Freezing one spin at a time: a lower bound for 2,1,3-benzothiadiazole in the Hubbard model

The molecule is C₆H₄N₂S, with the SMILES c1ccc2nsnc2c1. Its nine heavy atoms, numbered in that order, have one π orbital each, and the 10 bonds are 1–2–…–9, 1–9 and 4–8. The Hamiltonian is H = −t Σ hᵢⱼ + Σ εᵢnᵢ + U Σ nᵢ↑nᵢ↓, where hᵢⱼ = Σσ (c†ᵢσ cⱼσ + h.c.) hops along a bond. Here t = 1 and U = 1, so energies are in units of t. The site energy εᵢ is −0.5 on nitrogens 5 and 7, −1.5 on sulfur 6, and 0 elsewhere.

We bound E₀, the lowest energy of this finite lattice model with 10 π electrons, from below using only 9×9 matrices.

Bounds are rounded outwards (lower ones down, upper ones up), unless marked “about”. Gaps and percentages come from the printed numbers.

The Hückel levels are −2.7919, −1.9164, −1.3262, −1.0874, −0.5656, 0.5533, 1.2380, 1.2425 and 2.1538, so 10 free electrons close a shell below a gap of 1.1189. Minimizing the one-body part and the interaction separately gives about −14.38. From above, the best determinant found gives −12.5443 and a Lanczos vector of spin 0 over 15,876 determinants gives E₀ ≤ −12.6801, a correlation energy of 0.1358.

Every multiplet has a state with five electrons of each spin. Write H = H↑ + H↓, where H↑ has the up spins' one-body terms and half of the interaction. The down electrons don't move in H↑ (a Falicov–Kimball model), so its minimum is found by freezing them on five atoms, raising those by 0.5, and filling the lowest five levels. H↓ has the same minimum. There are 126 patterns, in 66 symmetry classes, and all were bounded in interval arithmetic in <0.01 s. These are the lowest eight and the highest two. A bond is cut if just one of its ends holds a frozen electron.

frozen on | equivalent patterns | bonds cut | moving electrons there | energy ≥
{1, 2, 3, 4, 8} | 2 | 4 | 2.30 | −6.4789
{1, 3, 4, 8, 9} | 2 | 4 | 2.34 | −6.4699
{1, 3, 4, 5, 8} | 2 | 6 | 2.25 | −6.4682
{1, 2, 3, 5, 8} | 2 | 7 | 2.29 | −6.4588
{1, 2, 3, 4, 9} | 2 | 3 | 2.41 | −6.4530
{2, 3, 4, 7, 9} | 2 | 7 | 2.31 | −6.4524
{1, 3, 4, 7, 8} | 2 | 6 | 2.32 | −6.4509
{1, 2, 4, 5, 8} | 2 | 6 | 2.34 | −6.4449
{1, 4, 5, 6, 7} | 2 | 5 | 2.81 | −6.2412
{4, 5, 6, 7, 8} | 1 | 2 | 2.88 | −6.2227

With {1, 2, 3, 4, 8} frozen, the filled levels are −2.709, −1.595, −1.116, −0.676 and −0.383, and the next is 0.693. Before rounding, the filled levels add up to the table's first energy, so E₀ ≥ 2×(−6.4789) = −12.9578. That closes 84% of the distance from −14.38 to the upper bound and leaves 204% of the correlation energy.

Nothing yet makes the frozen and the moving electrons share one density, as the two spins do at Sᶻ = 0 in any multiplet. Adding Σ wᵢ(nᵢ↑ − nᵢ↓) to H↑ and subtracting it from H↓ leaves H unchanged, and keeps the halves mirror images. A moving electron now pays wᵢ and a frozen one −wᵢ. The table gives mean densities per spin and atom for the pattern above, each rounded on its own, and tuned values of w, with w₁ = 0.

equivalent atoms | frozen | moving | trial state | w
1, 2 | 1 | 0.46 | 0.51 | 0
3, 9 | 1/2 | 0.54 | 0.51 | 0
4, 8 | 1 | 0.46 | 0.51 | −0.01
5, 7 | 0 | 0.65 | 0.60 | 0.05
6 | 0 | 0.79 | 0.73 | 0.1

lowest patterns now | bonds cut | filled levels' sum ≥ | Σw over the pattern | energy ≥
{1, 3, 5, 6, 8} | 9 | −6.2331 | 0.14 | −6.3731
{1, 3, 5, 7, 8} | 9 | −6.2822 | 0.09 | −6.3722
{1, 2, 3, 5, 8} | 7 | −6.3298 | 0.04 | −6.3698
{1, 3, 4, 5, 8} | 6 | −6.3370 | 0.03 | −6.3670
{2, 3, 4, 7, 9} | 7 | −6.3243 | 0.04 | −6.3643
{1, 3, 5, 7, 9} | 8 | −6.2605 | 0.1 | −6.3605

So E₀ ≥ 2×(−6.3731) = −12.7462, and the gap shrinks by 76%, to 49% of the correlation energy. For other electron numbers N the same steps give:

U | N | a lowest pattern at w = 0 | bonds cut | E₀ ≥ | with tuned w | E₀ ≤ (determinant)
1 | 8 | {3, 5, 7, 9} | 8 | −12.967 | −12.539 | −12.342
1 | 12 | {1, 2, 3, 4, 8, 9} | 2 | −10.934 | −10.276 | −10.117